Three-index conditions on a few orbitals: singlet BH₂⁻ with B–H at 2.2 Å, (6e, 6o)

The model geometry, chosen for the singlet, is C2v, with these bond lengths in Å: each B–H 1.28. Angle: H1–B–H2 97°. From there B–H1 and B–H2 are set to 2.2 Å, the pieces moving rigidly. H is the Coulomb Hamiltonian of 6 electrons in the 6 natural orbitals of a ¹A₁ CASSCF/cc-pVDZ solution, with 1 inner orbital (1 a₁) kept full. This finite model is defined by its integrals in double precision, and its lower bounds say nothing about the continuum.

Orbitals (C2v labels; main atomic weights):
1 (a₁): σ(B–H); B 2s 70%, H 1s 27%
2 (b₂): σ(B–H); H 1s 67%, B 2p 31%
3 (a₁): σ*(B–H); H 1s 38%, B 2p 35%
4 (a₁): σ*(B–H); B 2p 58%, H 1s 34%
5 (b₂): σ*(B–H); B 2p 65%, H 1s 32%
6 (b₁): B 2pπ

The determinant Φ with occupations |222000⟩ lies at −25.5550 hartree. E is H's lowest singlet eigenvalue, in millihartree (mEh) from there, and −E will be called the correlation energy. On which orbitals must T1 and T2′ be imposed to mend the DQG lower bound?

Energy bounds are rounded outwards (lower ones down, upper ones up). The gaps and percentages that follow come from the printed numbers.

⟨H⟩ is linear in the one- and two-electron density matrices (the moments), so its minimum under conditions that every state obeys is a lower bound, here certified in interval arithmetic. The minimizing moments are called the optimum. With annihilators a, occupations n = a†a and their total N, ⟨B†B⟩ ≥ 0 for any linear combination B of monomials aa (D), a†a† (Q) or a†a (G). For aaa (T1) or a†aa (T2), the three-electron terms cancel in ⟨B†B + BB†⟩ ≥ 0. T2′ is ⟨B†B + CC†⟩ ≥ 0, where C is of type a†aa and B adds single annihilators to it. The moments are spin-invariant, and obey the sum rules ⟨X(N − 6)⟩ = ⟨XS_z⟩ = 0 for X = 1 or a†a.

Full CI (56 ¹A₁ functions) gives a state Ψ with the leading weights |222000⟩ 0.859, |211110⟩ 0.036, |121002⟩ 0.017, |202020⟩ 0.016, |220002⟩ 0.013, |220200⟩ 0.011 and occupations 1.940, 1.896, 1.871, 0.108, 0.107, 0.079. Ψ proves E ≤ −87.5717 and is numerically exact, so a lower bound's gap to that is its own slack. DQG gives E ≥ −95.09 in 0.1 s, a gap of 7.5183 mEh, or 8.6% of the correlation energy.

Restricted to k orbitals, T1 and T2′ are matrices with one row for each operator, or k(2k² − k + 1) spin-adapted rows. The DQG optimum, with (uncertified) occupations 1.921, 1.890, 1.845, 0.118, 0.121, 0.105, violates them by over 10⁻⁵ on 2 of the 15 pairs, 13 of the 20 triples and 15 of the 15 quadruples of orbitals. An eigenvalue is the least value of a condition's mean square over B with coefficients of norm 1. Each line below adds the conditions on one of the most violated sets to DQG, or on all sets of a size at once, as separate matrices.
orbitals | rows | lowest eigenvalue | E ≥ | DQG gap closed
{1,3} | 14 | −0.0038 | −94.81 | 3.7%
{4,5} | 14 | −0.00007 | −95.09 | 0%
{1,4,6} | 48 | −0.011 | −94.83 | 3.5%
{1,3,4} | 48 | −0.011 | −94.25 | 11%
{2,3,5} | 48 | −0.011 | −94.89 | 2.7%
{2,3,4,5} | 116 | −0.019 | −93.80 | 17%
{1,3,4,5} | 116 | −0.018 | −93.23 | 25%
{1,2,4,5} | 116 | −0.018 | −93.61 | 20%
{2,3,5,6} | 116 | −0.014 | −94.60 | 6.5%
all pairs | 210 | – | −94.81 | 3.7%
all triples | 960 | – | −93.46 | 22%
all quadruples | 1740 | – | −91.51 | 48%

Now grow the best of those quadruples, 1 [σ(B–H)] and 3, 4, 5 [σ*(B–H)], by adding each time the orbital that exposes the lowest eigenvalue. The DQG optimum violates T1 on the set. Take B₁ = a₄↓a₄↑a₃↑, B₂ = a₅↓a₅↑a₁↑, B₃ = a₅↓a₅↑a₃↑ and B₄ = a₄↓a₄↑a₁↑, with {B₁†, B₂} = {B₃†, B₄} = 0 (braces are anticommutators).
rounded mean of | Ψ | DQG
{B₁†, B₁} = n₃↑n₄↑n₄↓ + (1−n₃↑)(1−n₄↑)(1−n₄↓) = 1 − n₃↑ − n₄↑ − n₄↓ + n₃↑n₄↑ + n₃↑n₄↓ + n₄↑n₄↓ | 0.0448 | 0.0690
{B₂†, B₂} = n₁↑n₅↑n₅↓ + (1−n₁↑)(1−n₅↑)(1−n₅↓) | 0.0477 | 0.0508
{B₃†, B₃} = n₃↑n₅↑n₅↓ + (1−n₃↑)(1−n₅↑)(1−n₅↓) | 0.0532 | 0.0493
{B₄†, B₄} = n₁↑n₄↑n₄↓ + (1−n₁↑)(1−n₄↑)(1−n₄↓) | 0.0401 | 0.0228
{B₁†, B₃} = [n₃↑ + (1−n₃↑)]a†₄↑a†₄↓a₅↓a₅↑ = a†₄↑a†₄↓a₅↓a₅↑ | 0.0250 | 0.0196
{B₁†, B₄} = [n₄↑n₄↓ − (1−n₄↑)(1−n₄↓)]a†₃↑a₁↑ = −(1 − n₄↑ − n₄↓)a†₃↑a₁↑ | 0.0247 | 0.0331
{B₂†, B₃} = [n₅↑n₅↓ − (1−n₅↑)(1−n₅↓)]a†₁↑a₃↑ = −(1 − n₅↑ − n₅↓)a†₁↑a₃↑ | 0.0121 | 0.0001
{B₂†, B₄} = [n₁↑ + (1−n₁↑)]a†₅↑a†₅↓a₄↓a₄↑ = a†₅↑a†₅↓a₄↓a₄↑ | 0.0250 | 0.0196
For B = 2B₁ + B₂ − B₃ − 4B₄, the last column gives ⟨B†B + BB†⟩ = 4×0.0690 + 0.0508 + 0.0493 + 16×0.0228 − 4×0.0196 − 16×0.0331 − 2×0.0001 − 8×0.0196 = −0.0241, against 0.2023 in Ψ.
The DQG optimum violates T2′ on the set. Take B₁ = a†₃↓a₄↑a₁↑ and B₂ = a†₁↓a₄↑a₁↑.
rounded mean of | Ψ | DQG
{B₁†, B₁} = n₁↑(1−n₃↓)n₄↑ + (1−n₁↑)n₃↓(1−n₄↑) = n₃↓ − n₁↑n₃↓ + n₁↑n₄↑ − n₃↓n₄↑ | 0.032 | 0.015
{B₂†, B₂} = n₁↑(1−n₁↓)n₄↑ + (1−n₁↑)n₁↓(1−n₄↑) | 0.016 | 0.009
{B₁†, B₂} = −[n₁↑n₄↑ − (1−n₁↑)(1−n₄↑)]a†₁↓a₃↓ = (1 − n₁↑ − n₄↑)a†₁↓a₃↓ | −0.017 | −0.018
In the last column the cross term's size exceeds the Cauchy–Schwarz limit √(0.015×0.009) = 0.012. For B = B₁ + B₂, ⟨B†B + BB†⟩ = 0.015 + 0.009 − 2×0.018 = −0.012, against 0.014 in Ψ. With 116 rows on {1,3,4,5} (0.2 s), E ≥ −93.23: 25% of the DQG gap is closed.

Adding orbital 2 or 6 would expose an eigenvalue of −0.016 or −0.0091, so 2 [σ(B–H)] is next. The previous optimum violates T1 on the enlarged set. Take B₁ = a₄↓a₂↑a₁↑ and B₂ = a₄↓a₃↑a₂↑.
rounded mean of | Ψ | optimum
{B₁†, B₁} = n₁↑n₂↑n₄↓ + (1−n₁↑)(1−n₂↑)(1−n₄↓) = 1 − n₁↑ − n₂↑ − n₄↓ + n₁↑n₂↑ + n₁↑n₄↓ + n₂↑n₄↓ | 0.022 | 0.018
{B₂†, B₂} = n₂↑n₃↑n₄↓ + (1−n₂↑)(1−n₃↑)(1−n₄↓) | 0.009 | 0.003
{B₁†, B₂} = −[n₂↑n₄↓ − (1−n₂↑)(1−n₄↓)]a†₁↑a₃↑ = (1 − n₂↑ − n₄↓)a†₁↑a₃↑ | −0.012 | −0.015
In the last column the cross term's size exceeds the Cauchy–Schwarz limit √(0.018×0.003) = 0.007. For B = B₁ + B₂, ⟨B†B + BB†⟩ = 0.018 + 0.003 − 2×0.015 = −0.009, against 0.007 in Ψ.
The previous optimum violates T2′ on the enlarged set. Take B₁ = a†₃↓a₂↑a₁↑ and B₂ = a†₁↓a₃↑a₂↑.
rounded mean of | Ψ | optimum
{B₁†, B₁} = n₁↑n₂↑(1−n₃↓) + (1−n₁↑)(1−n₂↑)n₃↓ = n₃↓ + n₁↑n₂↑ − n₁↑n₃↓ − n₂↑n₃↓ | 0.032 | 0.043
{B₂†, B₂} = (1−n₁↓)n₂↑n₃↑ + n₁↓(1−n₂↑)(1−n₃↑) | 0.014 | 0.008
{B₁†, B₂} = [n₂↑ + (1−n₂↑)]a†₁↑a†₁↓a₃↓a₃↑ = a†₁↑a†₁↓a₃↓a₃↑ | 0.020 | 0.025
In the last column the cross term's size exceeds the Cauchy–Schwarz limit √(0.043×0.008) = 0.019. For B = B₁ − 2B₂, ⟨B†B + BB†⟩ = 0.043 + 4×0.008 − 4×0.025 = −0.025, against 0.008 in Ψ. With 230 rows on {1,2,3,4,5} (0.4 s), E ≥ −88.924: 82% of the DQG gap is closed.

Orbital 6 [B 2pπ] comes last. The previous optimum violates T1 on the enlarged set. Take B₁ = a₆↑a₄↓a₄↑, B₂ = a₆↑a₅↓a₅↑, B₃ = a₆↑a₃↓a₃↑ and B₄ = a₆↑a₃↑a₁↓.
rounded mean of | Ψ | optimum
{B₁†, B₁} = n₄↑n₄↓n₆↑ + (1−n₄↑)(1−n₄↓)(1−n₆↑) = 1 − n₄↑ − n₄↓ − n₆↑ + n₄↑n₄↓ + n₄↑n₆↑ + n₄↓n₆↑ | 0.886362 | 0.883243
{B₂†, B₂} = n₅↑n₅↓n₆↑ + (1−n₅↑)(1−n₅↓)(1−n₆↑) | 0.887094 | 0.880659
{B₃†, B₃} = n₃↑n₃↓n₆↑ + (1−n₃↑)(1−n₃↓)(1−n₆↑) | 0.027174 | 0.029155
{B₄†, B₄} = n₁↓n₃↑n₆↑ + (1−n₁↓)(1−n₃↑)(1−n₆↑) | 0.010849 | 0.011267
{B₁†, B₂} = [n₆↑ + (1−n₆↑)]a†₄↑a†₄↓a₅↓a₅↑ = a†₄↑a†₄↓a₅↓a₅↑ | 0.025047 | 0.025349
{B₁†, B₃} = [n₆↑ + (1−n₆↑)]a†₄↑a†₄↓a₃↓a₃↑ = a†₄↑a†₄↓a₃↓a₃↑ | −0.102975 | −0.105040
{B₁†, B₄} = [n₆↑ + (1−n₆↑)]a†₄↑a†₄↓a₃↑a₁↓ = a†₄↑a†₄↓a₃↑a₁↓ | −0.044762 | −0.044132
{B₂†, B₃} = [n₆↑ + (1−n₆↑)]a†₅↑a†₅↓a₃↓a₃↑ = a†₅↑a†₅↓a₃↓a₃↑ | −0.089574 | −0.092309
{B₂†, B₄} = [n₆↑ + (1−n₆↑)]a†₅↑a†₅↓a₃↑a₁↓ = a†₅↑a†₅↓a₃↑a₁↓ | −0.009467 | −0.004836
{B₃†, B₄} = −[n₃↑n₆↑ − (1−n₃↑)(1−n₆↑)]a†₃↓a₁↓ = (1 − n₃↑ − n₆↑)a†₃↓a₁↓ | 0.013321 | 0.013948
For B = 2B₁ + 3B₂ + 29B₃ − 27B₄, the last column gives ⟨B†B + BB†⟩ = 4×0.883243 + 9×0.880659 + 841×0.029155 + 729×0.011267 + 12×0.025349 − 116×0.105040 + 108×0.044132 − 174×0.092309 + 162×0.004836 − 1566×0.013948 = −0.043197, against 0.568401 in Ψ. With 402 rows on {1,2,3,4,5,6} (0.6 s), E ≥ −87.7374: 98% of the DQG gap is closed, and 0.1657 mEh (0.19% of the correlation energy) is left.

Leaving one orbital out loses part of the full gain, from DQG to T1 and T2′ on all orbitals:
orbital | occupation in Ψ | E ≥ | share of the full gain lost
1 [σ(B–H)] | 1.940 | −93.52 | 79%
2 [σ(B–H)] | 1.896 | −91.62 | 53%
3 [σ*(B–H)] | 1.871 | −93.12 | 73%
4 [σ*(B–H)] | 0.108 | −92.59 | 66%
5 [σ*(B–H)] | 0.107 | −92.22 | 61%
6 [B 2pπ] | 0.079 | −88.924 | 16%

So 5 of the 6 orbitals, with 57% of the rows, bring 84% of what all 6 gain.